Order of two Bloch levels at Γ in a tetragonal lattice with space group P4₂/nbc

A particle in the infinite continuum has H = −∇² + V, with

V = −0.6 C₁ − C₂
C₁ = cos 2x cos z − cos 2y cos z
C₂ = sin 2x cos y sin 2z − cos x sin 2y sin 2z

The coordinates are the phases bᵢ·r of the cell's reciprocal basis, so ∇² = ∂x² + ∂y² + 1.5∂z², with energies in units of ħ²b₁²/2m. Reciprocal vectors G = (h, j, l) have integer entries, and |G|² = h² + j² + 1.5l².

At Bloch vector k = (0, 0, 0), sector A is even under (x, y, z) → (x + π, −y, z), and odd under (x + π, y + π, −z) and (−x, y + π, z). Sector B is even under (x, −y + π, −z), and odd under (−x, y + π, z) and (−y, −x, z + π). Bound their lowest levels, E_A and E_B, and Δ = E_B − E_A.

Bounds are rounded outwards (lower ones down, upper ones up), and each term in a sum's upper bound is rounded up. Percentages and bounds on Δ come from the printed numbers.

Term by term V ≥ −(0.6×2 + 1×2) = −3.2, and subdividing the cell proves V ≥ v = −1.76.

Sector A has symmetrized waves of kinetic energy 1, 2.5, 3.5, …, of which eight are needed.

function | kinetic energy t | mean square
f₁ = cos y | 1 | 1/2
f₂ = cos y cos z | 2.5 | 1/4
f₃ = cos 2x cos y cos z | 6.5 | 1/8
f₄ = cos x sin y sin 2z | 8 | 1/8
f₅ = sin 2x sin 2z | 10 | 1/4
f₆ = cos 3y cos z | 10.5 | 1/4
f₇ = sin 2x cos 2y sin 2z | 14 | 1/8
f₈ = cos x sin 3y sin 2z | 16 | 1/8

C₁f₁ = −(1/2) f₂ + f₃ − (1/2) f₆
C₂f₁ = −(1/2) f₄ + (1/2) f₅ + (1/2) f₇ − (1/2) f₈
Vf₁ = 0.3 f₂ − 0.6 f₃ + 0.5 f₄ − 0.5 f₅ + 0.3 f₆ − 0.5 f₇ + 0.5 f₈

So f₁ has energy θ = 1, and squared couplings (after normalization) w₂ = 0.3²/2 = 0.045, w₃ = 0.6²/4 = 0.09, w₄ = 0.5²/4 = 0.0625, w₅ = 0.5²/2 = 0.125, w₆ = 0.3²/2 = 0.045, w₇ = 0.5²/4 = 0.0625 and w₈ = 0.5²/4 = 0.0625. W = V − v is nonnegative with mean 1.76 in f₁, so Cauchy–Schwarz gives W ≥ |Wf₁⟩⟨Wf₁|/⟨f₁, Wf₁⟩ (Aronszajn). This rank-one term lifts the lowest level of −∇² + v from −0.76 to at least E, for any E between that and the next level, 0.74, at which Σ w/(t + v − E) ≤ 1.76²/(E + 0.76) − 1.76. At E = 0.62 the left side is 0.045/0.12 + 0.09/4.12 + 0.0625/5.62 + 0.125/7.62 + 0.045/8.12 + 0.0625/11.62 + 0.0625/13.62 ≤ 0.375 + 0.022 + 0.012 + 0.017 + 0.006 + 0.006 + 0.005 = 0.443 and the right is at least 0.484, so E_A ≥ 0.62. V averages 0 in f₂, so f₁ + u f₂ has energy (1 + 0.3 u + 1.25 u²)/(1 + 0.5 u²), and u = −0.2 gives E_A ≤ 0.98.

Sector B starts at t = 1, 2.5, 3.5, …, of which five are needed.

function | t | mean square
g₁ = sin x + sin y | 1 | 1
g₂ = sin x cos z − sin y cos z | 2.5 | 1/2
g₃ = cos 2x sin y cos z − sin x cos 2y cos z | 6.5 | 1/4
g₄ = sin 3x cos z − sin 3y cos z | 10.5 | 1/2
g₅ = cos 3x cos y sin 2z − cos x cos 3y sin 2z | 16 | 1/4

C₁g₁ = −(1/2) g₂ + g₃ + (1/2) g₄
C₂g₁ = −(1/2) g₅
Vg₁ = 0.3 g₂ − 0.6 g₃ − 0.3 g₄ + 0.5 g₅

Here θ = 1, and w₂ = 0.3²/2 = 0.045, w₃ = 0.6²/4 = 0.09, w₄ = 0.3²/2 = 0.045 and w₅ = 0.5²/4 = 0.0625. Now W has mean 1.76, and E = 0.63 lies between −0.76 and 0.74. The sum is 0.045/0.11 + 0.09/4.11 + 0.045/8.11 + 0.0625/13.61 ≤ 0.410 + 0.022 + 0.006 + 0.005 = 0.443, against 1.76²/1.39 − 1.76 ≥ 0.468, so E_B ≥ 0.63. V averages 0 in g₂, so g₁ + u g₂ has energy (1 + 0.3 u + 1.25 u²)/(1 + 0.5 u²), and u = −0.2 gives E_B ≤ 0.98.

So far −0.35 ≤ Δ ≤ 0.36, which leaves the order open. Now let P project on a sector's n functions of least kinetic energy, listed above or not. Ritz's upper bound ignores the rest. Schur's lower bound keeps the couplings to them, but lowers V to −1.76 among them. Aronszajn's lowers W = V + 1.76 ≥ 0 to WP(PWP)⁻¹PW, and also bounds the second level, which Temple's inequality needs.

sector | n | Ritz (upper) | Schur | Aronszajn | Temple | (upper − best lower)/splitting | time
A | 1 | 1.00 | 0.60 | 0.62 | −6.13 | 1453% | 4 ms
A | 3 | 0.971 | 0.901 | 0.904 | 0.642 | 256% | 4 ms
A | 8 | 0.954 | 0.909 | 0.910 | 0.707 | 168% | 4 ms
A | 18 | 0.927 | 0.916 | 0.916 | 0.839 | 42% | 6 ms
A | 42 | 0.917417 | 0.917321 | 0.917322 | 0.915833 | 0.36% | 10 ms
A | 94 | 0.9173326 | 0.9173276 | 0.9173276 | 0.9172018 | 0.019% | 26 ms
A | 209 | 0.91732784 | 0.91732782 | 0.91732782 | 0.91732762 | 7.6×10⁻⁵% | 0.1 s
B | 1 | 1.00 | 0.61 | 0.63 | −1.53 | 1415% | 4 ms
B | 3 | 0.971 | 0.934 | 0.935 | 0.820 | 138% | 4 ms
B | 7 | 0.953 | 0.941 | 0.941 | 0.872 | 46% | 4 ms
B | 16 | 0.9480 | 0.9429 | 0.9429 | 0.9012 | 20% | 5 ms
B | 37 | 0.9434818 | 0.9434724 | 0.9434725 | 0.9432837 | 0.036% | 8 ms
B | 82 | 0.94347305 | 0.94347294 | 0.94347294 | 0.94346947 | 0.00042% | 18 ms

Hence 0.02614510 ≤ Δ ≤ 0.02614523, and A is lower. Among all the levels at this k (uncertified), E_B is band 5.

First-order perturbation theory gives Δ = 0, missing the splitting. Second order gives 1 − 0.045/1.5 − 0.09/5.5 − 0.0625/7 − 0.125/9 − 0.045/9.5 − 0.0625/13 − 0.0625/15 ≈ 0.917108 for A, which is provably too low, by about 0.84% of |Δ|. For B it gives 1 − 0.045/1.5 − 0.09/5.5 − 0.045/9.5 − 0.0625/15 ≈ 0.944733, which is provably too high, by about 4.8% of |Δ|.

Against E_B ≈ 0.94347, at n = 7 the Ritz value, 0.95291, is 0.00944 too high and the Schur bound, 0.94175, is 0.00172 too low. The omitted part of the state has mean kinetic energy 13 and mean potential 0.006 (uncertified), where the bound assumes −1.76. Giving every omitted function the least of their kinetic energies, 9.5, makes the Schur bound 0.93574, which multiplies its error by 4.5. Using the floor −3.2 instead makes the Schur bound 0.93977, which multiplies its error by 2.2.